Model of an ion on its first red and second blue sidebands: second level of a sector

A doublet (σz = ±1, σ₊ = σ₋† = |↑⟩⟨↓|) couples to an untruncated oscillator a. In units of a's quantum,
H = a†a + 2.5σz + 0.2(aσ₊ + a†σ₋) + 0.4(a†²σ₊ + a²σ₋).
Enclose the second-lowest eigenvalue E among the states that H connects to |0,↓⟩ (no quanta).

Bounds are rounded outwards (lower ones down, upper ones up). Gaps and percentage errors come from the printed numbers.

aσ₊ annihilates |0,↓⟩, and a†²σ₊ and a†σ₋ alternately generate |0,↓⟩, |2,↑⟩, |3,↓⟩, |5,↑⟩, |6,↓⟩, …. In this chain d(n) = ⟨n|H|n⟩ and β(n) = ⟨n−1|H|n⟩², counting sites from 0.
|3j,↓⟩: d(2j) = 3j − 2.5, β(2j) = 0.04(3j).
|3j+2,↑⟩: d(2j+1) = (3j+2) + 2.5 = 3j + 4.5, β(2j+1) = 0.16(3j+2)(3j+1).
Thus d = −2.5, 4.5, 0.5, 7.5, 3.5, 10.5, 6.5, 13.5, … and β = 0, 0.32, 0.12, 3.2, 0.24, 8.96, 0.36, 17.6, ….

For any weight q > 0, a link can lower the energy by at most qψ(n)² + (β/q)ψ(n−1)², by a completed square. So H ≥ diag R, with R(n) = d(n) − q(n) − β(n+1)/q(n+1) and q(0) = 0. For the tail, q(2j) = 0.32(3j) and q(2j+1) = 0.8(3j+2) give
R(2j) = 3j − 2.5 − 0.32(3j) − 0.2(3j+1) = 1.44j − 2.7,
R(2j+1) = 3j + 4.5 − 0.8(3j+2) − 0.125 = 0.6j + 2.775.
Beyond site 5, R(n) ≥ R(6) = 1.62 ≥ x = 0.038, so there the pivots of H − x, eliminated inwards by p(n) = d(n) − x − β(n+1)/p(n+1), are at least q(n). From q(6) = 2.88, rounding down:
p(5): 10.462 − 0.36/2.88 → 10.337
p(4): 3.462 − 8.96/10.337 → 2.595
p(3): 7.462 − 0.24/2.595 → 7.369
p(2): 0.462 − 3.2/7.369 → 0.027
p(1): 4.462 − 0.12/0.027 → 0.017
p(0): −2.538 − 0.32/0.017 → −21.362
With one negative pivot, Sylvester's law of inertia allows at most one level below x, so E ≥ 0.038.

Cutting the chain after site 5 can only raise each level (Ritz). At x = 0.04, rounding up:
p(5): 10.46 → 10.46
p(4): 3.46 − 8.96/10.46 → 2.604
p(3): 7.46 − 0.24/2.604 → 7.368
p(2): 0.46 − 3.2/7.368 → 0.026
p(1): 4.46 − 0.12/0.026 → −0.155
p(0): −2.54 + 0.32/0.155 → −0.475
Two are negative, so E < 0.04.

Likewise, with more digits and enough sites to converge, for levels 1 to 3:
level | uncoupled | lower | upper
1 | −2.5 | −2.5458 | −2.5457
2 | 0.5 | 0.0395 | 0.0396
3 | 3.5 | 2.3466 | 2.3467
Levels 2 and 3 stay at least 2.30 apart.

Levels 1 to 3 have the mean spacing D ≈ 2.45. Each row is a separate certificate, whose pivots keep more digits than the worked ones.
last site kept | lower (pivots) | upper (chain cut there) | gap/D | time
1 | −1.26 (tail) | 4.55 | 2.4 | 3 ms
2 | −0.33 | 0.48 | 0.33 | 4 ms
3 | 0.0377 | 0.0446 | 0.0028 | 3 ms
4 | 0.0381 | 0.0409 | 0.0011 | 4 ms
6 | 0.0395294 | 0.0395336 | 1.7e-6 | 5 ms
7 | 0.039531188 | 0.039531216 | 1.1e-8 | 4 ms
(tail): set by the least R further out.

The uncertified eigenvector's largest weights are 93.7% on |3,↓⟩ and 5.5% on |5,↑⟩, with ⟨a†a⟩ ≈ 3.11 and ⟨σz⟩ ≈ −0.879. Second-order perturbation theory about site 2 gives 0.5 − 0.12/4 − 3.2/7 ≈ 0.013, which is too low by 1.1% of D.